A dilute three-dimensional Bose gas with two repulsive steps

Spinless bosons fill space, with ħ = mass = 1 and a pair potential v(r) that is 100 up to r = 0.1, 9 up to r = 1 and 0 beyond. We bound the ground-state energy per particle, e, in the thermodynamic limit, at the densities n = 0.0005, n = 5×10⁻⁸, n = 2×10⁻¹¹ and n = 10⁻²⁰.

Bounds on e are rounded outwards (lower ones down, upper ones up), and the gaps between them come from the printed numbers. Each k² is rounded down.

Solve ∇²f = vf outwards, with sinh(κr)/r and cosh(κr)/r, κ = √v: κ = 10 gives f′/f = 3.130 at r = 0.1 and κ = 3 gives f′/f = 2.0171 at r = 1. Matching 1 − a/r gives the scattering length a = 2.0171/3.0171 = 0.6686. Energies marked * are in units of the dilute limit, 2πna. The mean field would give e* ≤ 4.533.

Dyson's lemma. If −∇²f + vf = k²f has f > 0 and f′ ≥ 0 up to R, then integrating along rays in the other particles' Voronoi cells gives H ≥ k²X/2, where X counts the particles with a neighbour within R. The others form a packing, so their share is at most √2/(nR³) (Hales), and e ≥ k²(1 − share)/2.

From above, take such an f with f′(b) just above 0, scaled to 1 from b on. Its product over pairs has e = (n/2)∫g(v − ½∇²ln f) (Jackson–Feenberg). The bracket is nonnegative, and as f ≤ 1 the pair distribution obeys g ≤ f²/(1 − h)², with h = n∫(1 − f²). So e ≤ e₂/(1 − h)², where e₂ = (n/2)∫(f′² + vf²).

Quantity | n = 0.0005 | n = 5×10⁻⁸ | n = 2×10⁻¹¹ | n = 10⁻²⁰
na³ | 0.000149 | 1.49×10⁻⁸ | 5.98×10⁻¹² | 2.99×10⁻²¹
R | 17 | 370 | 5500 | 7×10⁶
k² | 0.000438 | 3.97×10⁻⁸ | 1.2×10⁻¹¹ | 5.84×10⁻²¹
packed share | 0.576 | 0.558 | 0.425 | 0.412
e* ≥ | 0.0442 | 0.0417 | 0.0410 | 0.0408
b | 6 | 150 | 2000 | 2×10⁶
h | 0.03198 | 0.00189 | 0.000135 | 6.73×10⁻⁸
e₂* | 1.15097 | 1.00537 | 1.0004 | 1.0000
e* ≤ | 1.2283 | 1.0092 | 1.0007 | 1.0001

Cells (Lieb–Yngvason). In Neumann cells of side ℓ, keep a share η of the kinetic energy, with gap Δ = ηπ²/(2ℓ²), and turn the rest into UX, with U = (1 − η)k²/2. In the constant state |0⟩ of p particles, let q be the chance that a pair is within R, and q₀ ≤ 1 its value without walls. Then ⟨X⟩ ≥ x = p(q/q₀)(1 − (1 − q₀)^(p−1)), and counting pairs gives ⟨X²⟩/⟨X⟩ ≤ w = min(p, p(p − 1)q[2 + (p − 2)(4q₀ + (p − 3)q)]/x). Since X ≥ X|0⟩⟨0|X/⟨X⟩, the cell's energy Eₚ is at least the smaller root of E² − (Δ + Uw)E + ΔUx, and E₁ = 0. If Eₚ ≥ μp − c up to a p at which Eₚ ≥ μp, superadditivity extends that to all p, and e ≥ μ − c/(nℓ³). The tables show a few p, and their x, w and Eₚ* use unrounded inputs.

n = 0.0005: ℓ = 16, R = 6.6, k² = 0.00846 and η = 0.5 give Δ* = 4.59, U* = 1.01 and q = 0.1759. Take μ* = 0.24949.
p | 2 | 4 | 6
x | 0.3517 | 1.551 | 2.959
w | 2.000 | 4.000 | 6.000
Eₚ* | 0.25608 | 0.93249 | 1.4973
Eₚ* − μ*p | −0.2429 | −0.06547 | 0.00036
The worst of all p ≤ 6 is p = 1, so e* ≥ 0.24949 − 0.24949/2.048, which certifies 0.127.

n = 5×10⁻⁸: ℓ = 430, R = 110, k² = 0.00000152 and η = 0.23 give Δ* = 29.2, U* = 2.79 and q = 0.05165. Take μ* = 0.6237.
p | 2 | 4 | 11 | 17
x | 0.1033 | 0.5773 | 4.186 | 8.609
w | 2.000 | 2.860 | 11.00 | 17.00
Eₚ* | 0.2434 | 1.310 | 6.371 | 10.63
Eₚ* − μ*p | −1.004 | −1.1848 | −0.4897 | 0.0271
The worst of all p ≤ 17 is p = 4, so e* ≥ 0.6237 − 1.1848/3.97535, which certifies 0.325.

n = 2×10⁻¹¹: ℓ = 8600, R = 1100, k² = 1.5×10⁻⁹ and η = 0.14 give Δ* = 111, U* = 7.68 and q = 0.007558. Take μ* = 1.097.
p | 2 | 6 | 13 | 25 | 37
x | 0.01512 | 0.2228 | 1.124 | 4.106 | 8.666
w | 2.000 | 2.270 | 3.375 | 7.324 | 14.20
Eₚ* | 0.1021 | 1.496 | 7.397 | 24.53 | 41.37
Eₚ* − μ*p | −2.0919 | −5.086 | −6.864 | −2.895 | 0.781
The worst of all p ≤ 37 is p = 13, so e* ≥ 1.097 − 6.864/12.72112, which certifies 0.557.

n = 10⁻²⁰: ℓ = 2.6×10⁷, R = 790000, k² = 4.06×10⁻¹⁸ and η = 0.025 give Δ* = 4340, U* = 47.1 and q = 0.0001135. Take μ* = 1.8021.
p | 2 | 88 | 176 | 446 | 715
x | 0.0002271 | 0.8648 | 3.461 | 21.95 | 55.60
w | 2.000 | 2.885 | 5.556 | 25.18 | 62.52
Eₚ* | 0.010471 | 39.866 | 159.33 | 989.54 | 2264.6
Eₚ* − μ*p | −3.593729 | −118.7188 | −157.8396 | 185.8034 | 976.0985
The worst of all p ≤ 715 is p = 176, so e* ≥ 1.8021 − 157.8396/175.76, which certifies 0.904.

Result | n = 0.0005 | n = 5×10⁻⁸ | n = 2×10⁻¹¹ | n = 10⁻²⁰
e* ≥, cells reoptimized for Temple's Ux(Δ − Uw)/(Δ − Ux) | 0.0713 | 0.288 | 0.544 | 0.903
best gap/upper bound | 90% | 68% | 44% | 9.6%